Bose–Bose mixture on the fishbone chain at filling 1/2 + 1/2

Each site of the infinite fishbone chain (a backbone of A sites, each with two B sites hanging from it) holds any number of bosons a and b, with n = n_a + n_b. An A site (1/3 of all) has 2 backbone bonds and 2 side bonds, and a B site has 1 side bond.
H = −Σ_backbone K_ij − 3 Σ_side K_ij + Σ u_i, with K_ij = a_i†a_j + b_i†b_j + h.c. and u = (5/2)n_a(n_a − 1) + (5/2)n_b(n_b − 1) − (5/2)n_a n_b.
Bound e, the lowest energy per site at mean density ⟨n_a⟩ = 1/2 and ⟨n_b⟩ = 1/2.

Bounds and percentage ranges are rounded outwards (lower ends down, upper ends up), and the tail's coefficients down. Gaps and other percentages come from the printed numbers.

Anderson's bound writes H as a sum of overlapping cluster Hamiltonians h, each at least its lowest level. A chemical potential handles the density: replacing u by v = u + 5.3n shifts e by 5.3. Each h conserves N = Σ n, so small N can be diagonalized (levels at or near the minimum are rounded down, to certified floors). For the tail of large N, h is bounded by a sum of one-site floors, since ±K_ij ≤ n_i + n_j, and minimizing over the composition gives u ≥ (5/8)n² − (5/2)n.
A backbone bond has h = −K₁₂ + (1/8)(v₁ + v₂). On |a, b⟩, |ab, 0⟩ (symmetrized) it is [1.325, −2; −2, 1.0125]. For N = 0…9 the lowest levels, with their (N_a, N_b), are 0, −0.338 (1, 0), −0.837 (1, 1), −1.046 (2, 1), −1.414 (2, 2), −1.481 (3, 2), −1.7058 (3, 3), −1.627 (4, 3), −1.7051 (4, 4), −1.478 (5, 4), and none is below −1.407 from there to N = 13. For whole n the floor is 0.078125n² − 0.65n ≥ 0.3n − 2.8875 on each end, so h ≥ 0.3N − 5.775, which is at least −1.575 from N = 14 on.
A side bond, from A to B, has h = −3K₁₂ + (3/8)v₁ + v₂. On |0, ab⟩, |b, a⟩, |a, b⟩, |ab, 0⟩ it is [8.1, −3, −3, 0; −3, 7.2875, 0, −3; −3, 0, 7.2875, −3; 0, −3, −3, 3.0375]. For N = 0…5 the lowest levels, with their (N_a, N_b), are 0, 0.217 (1, 0), −0.2822 (1, 1), 0.479 (2, 1), 0.543 (2, 2), 1.901 (3, 2), and none is below 2.570 from there to N = 8. For whole n the floor is 0.23437n² − 1.95n ≥ 1.6n − 13.401 on A and 0.625n² − 0.2n ≥ 1.6n − 1.175 on B, so h ≥ 1.6N − 14.576, which is at least −0.176 from N = 9 on.
So e ≥ −5.3 + 1/3 × (−1.7058) + 2/3 × (−0.2822) ≥ −6.057.

Trial states bound e from above. The best Gutzwiller product of one-site states that was found has probabilities P(0), P(1), … ≈ 0.154, 0.311, 0.303, 0.162, 0.055, 0.013, 0.002, <0.001, … with |⟨a⟩| = 0.89 and |⟨b⟩| = 0.89 on A, and 0.518, 0.341, 0.118, 0.021, 0.002, <0.001, … with |⟨a⟩| = 0.56 and |⟨b⟩| = 0.56 on B. From its unrounded amplitudes, on-site energy 0.006 and hopping −5.042 give e ≤ −5.036. Products of clusters of 2 and 1 sites, holding 1/2 of the side bonds, give −5.094. Matrix-product states of bond dimension 2, 4 and 8 give −5.170, −5.233 and −5.249.

In the table, a cluster's bonds first have equal weights within a class, each with its share of its ends. Then each u, n_a, n_b and bond gets its own weight. The chemical potential is optimized for every entry. Sectors up to the listed N are certified one by one, on symmetric states, which hold the lowest level by Perron–Frobenius. An asterisk means that the tail's floor is reached, so a higher N could do better. Gaps from the reweighted bounds to −5.249 are relative to T = 5.07, the size of the hopping energy in the matrix-product state.
clusters | sites | N ≤ | states in the largest sector | e ≥ (equal) | e ≥ (reweighted) | gap | seconds
bonds | 2, 2 | 18 | 100 | −6.057 | −5.740* | 9.7% | 3
pairs of adjacent bonds of one class | 3, 3 | 22 | 3060 | −5.811 | −5.559 | 6.1% | 26

Once averaged over the lattice's symmetries, a state has the same ⟨n⟩, ⟨u⟩ and ⟨K⟩ throughout each class, and reweighting exploits that. The optimum of the equally weighted pairs of adjacent bonds of one class has these uncertified averages:
part | averages | its best share of the class's u or K
α: 1 A site of degree 2 | ⟨n⟩ = 3.99, ⟨u⟩ = 4.19 | 0.37
β: 2 A sites of degree 1 | ⟨n⟩ = 4.00, ⟨u⟩ = 3.66 | 0.22
2 backbone bonds α–β | ⟨K⟩ = 7.74 | 1.00
γ: 1 A site of degree 2 | ⟨n⟩ = 1.36, ⟨u⟩ = −0.87 | 0.41
δ: 2 B sites of degree 1 | ⟨n⟩ = 0.49, ⟨u⟩ = −0.19 | 1.00
2 side bonds γ–δ | ⟨K⟩ = 1.61 | 1.00
After reweighting, ⟨u⟩ = −0.65 on A sites, ⟨K⟩ = 3.21 on backbone bonds, ⟨u⟩ = −0.23 on B sites and ⟨K⟩ = 2.06 on side bonds. Leaving the weights of n or of u unoptimized gives −5.609 or −5.594. With all weights free, also making equivalent sites agree on every P(n) up to n = 4 gives −5.548. Thus −5.548 ≤ e ≤ −5.249, and the Gutzwiller bound is too high by 4.2% to 11% of T.

With the hopping scaled by s, using reweighted bonds:
s | e ≥ | Gutzwiller e ≤
1/4 | −1.974 | −1.577
1/2 | −3.171 | −2.606
3/4 | −4.441 | −3.792
5/4 | −7.039 (limited by the tail) | −6.308
3/2 | −8.358 (limited by the tail) | −7.597
2 | −11.015 (limited by the tail) | −10.204
As e is concave in s, the true hopping energy at s = 1 is at least (−11.015 + 5.249)/1 = −5.766 and at most (−5.249 + 1.974)/0.75 < −4.366.